Pair binding on a seven-site cluster with 15 bonds in the repulsive Hubbard model, over a range of U

The seven sites have one orbital each, and the 15 bonds are 1–2–…–7, 1–7, 2–5, 2–6, 3–5, 3–6, 3–7, 4–6, 4–7 and 5–7. The Hamiltonian is H = −t Σ hᵢⱼ + U Σ nᵢ↑nᵢ↓, where hᵢⱼ = Σσ (c†ᵢσ cⱼσ + h.c.) hops along a bond. Here t = 1, so energies are in units of t.

E(N) is the lowest energy of this finite model with N electrons, and Δ = E(12) + E(10) − 2E(11) is negative when a pair binds. What is its sign throughout 4 ≤ U ≤ 12?

Lower bounds are rounded down, intervals where Δ's sign is proved are rounded inwards, and those that contain a change of sign outwards. Percentages come from the printed intervals.

The one-electron levels are −4.541, −0.753, −0.212, 1 (twice), 1.194 and 2.312, so 11 free electrons leave an open shell, with one in the orbital at 1.194. Values on a grid prove nothing in between, but each E is a minimum of functions linear in U, and so is concave. It therefore lies above the chord through any two lower bounds, between their points, and below the straight line ⟨H(U)⟩ of any one trial state, whose slope is that state's number of doubly occupied sites. The lower bounds below come from verified Cholesky factorizations (the numbers of multiplets are 441 for N = 10, 147 for N = 11 and 49 for N = 12; 0.3 s in all), and the lines from the lowest state at each point, rounded upwards.

U | E(10) ≥ | line above E(10) | E(11) ≥ | line above E(11) | E(12) ≥ | line above E(12)
4 | 6.0034 | −6.3943 + 3.0995U | 10.9031 | −5.4965 + 4.1U | 15.8450 | −4.3966 + 5.0605U
5 | 9.0904 | −6.2894 + 3.076U | 14.9922 | −5.4044 + 4.0794U | 20.8983 | −4.3363 + 5.047U
6 | 12.1578 | −6.2002 + 3.0597U | 19.0636 | −5.3215 + 4.0643U | 25.9402 | −4.2835 + 5.0373U
8 | 18.2547 | −6.0599 + 3.0394U | 27.1329 | −5.076 + 4.0262U | 36.0012 | −4.1979 + 5.025U
10 | 24.3209 | −5.9567 + 3.0278U | 35.1766 | −5.0052 + 4.0182U | 46.0431 | −4.1334 + 5.0177U
12 | 30.3687 | −5.8784 + 3.0206U | 43.2077 | −4.9521 + 4.0134U | 56.0736 | −4.0838 + 5.0132U

The lines above E(11) from U = 10 and 12 meet at U ≈ 11.0625, at a height of 39.4461. The rival chord, under the mean of E(10) and E(12), is at 39.4528 there and clears both ends too, so Δ > 0 on that whole interval. Between U = 10 and 8, the chord under the mean of E(10) and E(12) minus the line −5.0052 + 4.0182U above E(11) goes from 0.0052 to −0.01245, which gives Δ > 0 from 10 down to 9.42. Between U = 8 and 10, the chord under E(11) minus the line −5.1289 + 4.0322U above the mean of E(10) and E(12) goes from 0.0042 to −0.0165, which gives Δ < 0 from 8 up to 8.40. The points were chosen one at a time, each near the middle of a stretch that was still open, skipping any where Δ is numerically near 0 at both ends. Using every interval's chords and the lines from its two ends, they decide this much:

point added | proved | share of the range left open
4 and 12 | Δ > 0 on (4, 4.32) and (11.48, 12) | 90%
8 | Δ > 0 on (4, 4.42) and (10.75, 12); Δ < 0 on (7.84, 8.31) | 73%
6 | Δ > 0 on (4, 4.55) and (10.75, 12); Δ < 0 on (5.55, 8.31) | 43%
10 | Δ > 0 on (4, 4.55) and (9.42, 12); Δ < 0 on (5.55, 8.4) | 25%
5 | Δ > 0 on (4, 5.07) and (9.42, 12); Δ < 0 on (5.25, 8.4) | 15%

Δ changes sign somewhere in 5.07 ≤ U ≤ 5.25. Δ changes sign somewhere in 8.40 ≤ U ≤ 9.42. Repulsion alone thus binds a pair here: at U = 6, two copies of the cluster gain at least 0.0289 (in units of t) by holding 10 and 12 electrons instead of 11 each.